Quantum bond vibrations in a C₁₆H₁₂²⁺ skeleton with one five-membered ring and two six-membered rings

In a Su–Schrieffer–Heeger model without Coulomb terms, 14 π electrons in all, each of spin ½, move on 16 carbon atoms, bonded along 1–2–3–4–5–6–7–8–9–10–11–12–13–8, 2–7, 4–16–15–14–5. The one-electron matrix h has −t on each of the 18 bonds, and each t is the coordinate of its own untruncated oscillator, with the potential (t − 1)²/κ and the quantum ω. In units of an unstrained bond's hopping, κ = 0.5 and ω = 0.1. Enclose the ground energy E, counted from the free oscillators' zero-point energy.

Bounds are rounded outwards (lower ones down, upper ones up), and both terms of a bond's energy are rounded so as to lower it. The tables' gaps come from the printed numbers.

At t = 1, det(x + h) = (x − 1)²(x + 1)(x¹³ + x¹² − 16x¹¹ − 16x¹⁰ + 95x⁹ + 93x⁸ − 260x⁷ − 240x⁶ + 331x⁵ + 267x⁴ − 174x³ − 100x² + 28x + 4). The occupied Hückel levels are −2.431, −2.110, −1.724, −1.322, −1.000, −1.000, −0.813, which give −20.800. A Lewis structure that doubles 1–2, 3–4, 5–14, 6–7, 8–13, 9–10, 11–12, at t = 1.5, gives E ≤ −7·2.5 = −17.5.

At any geometry the electrons' energy is at least −tr|X| − 2μ, with X = h − μ, and tr|X| ≤ tr(A + XA⁻¹X)/2 for every matrix A > 0. That is quadratic in the t's, so H lies above a set of softened harmonic oscillators. For μ = 0 and a diagonal A, each atom adds −A/2. A bond gains −ct², with c the mean of 1/A on its two atoms, and its ground energy is −c/(1 − κc) + (ω/2)(√(1 − κc) − 1).
A = 2, as in McClelland's bound, gives E ≥ −16·1 − 18(0.6667 + 0.0067) = −28.1212. Better, take A = 1.4 on the one atom with one bond, 1.9 on the ten atoms with two bonds and 2.3 on the five atoms with three bonds:
one bond of type 1–3: c = 185/322, 1 − κc = 459/644, energy −0.8062 − 0.0078
six bonds of type 2–2: c = 10/19, 1 − κc = 14/19, energy −0.7143 − 0.0071
eight bonds of type 2–3: c = 210/437, 1 − κc = 332/437, energy −0.6326 − 0.0065
three bonds of type 3–3: c = 10/23, 1 − κc = 18/23, energy −0.5556 − 0.0058
So E ≥ −(1·1.4 + 10·1.9 + 5·2.3)/2 − 1·0.814 − 6·0.7214 − 8·0.6391 − 3·0.5614 = −27.8894.

From above, relaxing the bonds to t = 1 + κp, with p the bond order, moves the levels to −3.09, −2.73, −2.22, −1.72, −1.35, −1.31, −1.11, at an elastic cost of 3.132. From the unrounded levels, that determinant gives E ≤ −23.916, and mixing in states with one phonon and one electron–hole pair gives E ≤ −23.971 (20 ms). The unrounded levels' HOMO–LUMO gap goes from 0.479 to 0.740. The tables give upper minus lower bound relative to the upper bound's gain over Hückel, here 3.171. The choice A = |X|, with μ at the Fermi level, makes the inequality exact at one geometry. At the relaxed one its diagonal is 1.29, 2.11, 1.68, 2.01, 1.99, 1.71, 1.96, 2.06, 1.73, 1.79, 1.76, 1.79, 1.73, 1.61, 1.73, 1.59. The first two rows are worked above, and each later bound is a separate certificate with a full matrix A.
A | E ≥ | gap
a number | −28.1212 | 131%
by number of bonds | −27.8894 | 124%
|X| with every t ≈ 1.29 | −24.369 | 13%
|X| at the relaxed geometry | −24.166 | 6.1%
optimized (30 ms) | −24.155 | 5.8%

At the relaxed geometry the comparison potential touches the true one and is convex, so for classical nuclei that geometry is the global minimum (to 10⁻⁶ in energy). The optimized A leaves frequencies of 0.53 to 0.87 times ω. Against the determinant it loses 0.239, 3.4% of that in the potential's minimum and 96.6% in zero-point energy, while the phonon admixture gains 0.055. Uncertified:
bonds | Hückel p | relaxed t | mean t in the lower bound
1–2 | 0.69 | 1.36 | 1.36
2–3, 2–7 | 0.48 | 1.23 | 1.23
3–4 | 0.67 | 1.35 | 1.34
4–5 | 0.45 | 1.21 | 1.21
4–16 | 0.49 | 1.25 | 1.24
5–6 | 0.70 | 1.37 | 1.35
5–14 | 0.39 | 1.17 | 1.19
6–7 | 0.48 | 1.24 | 1.25
7–8 | 0.48 | 1.24 | 1.24
8–9, 8–13 | 0.56 | 1.28 | 1.28
9–10, 12–13 | 0.70 | 1.35 | 1.35
10–11, 11–12 | 0.64 | 1.32 | 1.32
14–15 | 0.72 | 1.37 | 1.36
15–16 | 0.58 | 1.28 | 1.29

one change | range of relaxed t | E ≥, relaxed A | E ≥, optimized A | E ≤ | gap
ω = 0.03 | as above | −23.992 | −23.990 | −23.933 | 1.8%
ω = 0.3 | as above | −24.666 | −24.592 | −24.061 | 16%
ω = 0.5 | as above | −25.166 | −24.993 | −24.134 | 26%
ω = 1 | as above | −26.414 | −25.902 | −24.275 | 47%
κ = 0.1 | 1.04 to 1.07 | −21.478 | −21.477 | −21.434 | 6.8%
κ = 0.2 | 1.07 to 1.15 | −22.152 | −22.150 | −22.068 | 6.5%
κ = 0.3 | 1.11 to 1.22 | −22.825 | −22.820 | −22.702 | 6.2%
κ = 1.2 | 1.36 to 1.94 | unstable | −28.833 | −28.425 | 5.4%
κ = 1.5 | 1.43 to 2.20 | unstable | −30.868 | −30.344 | 5.5%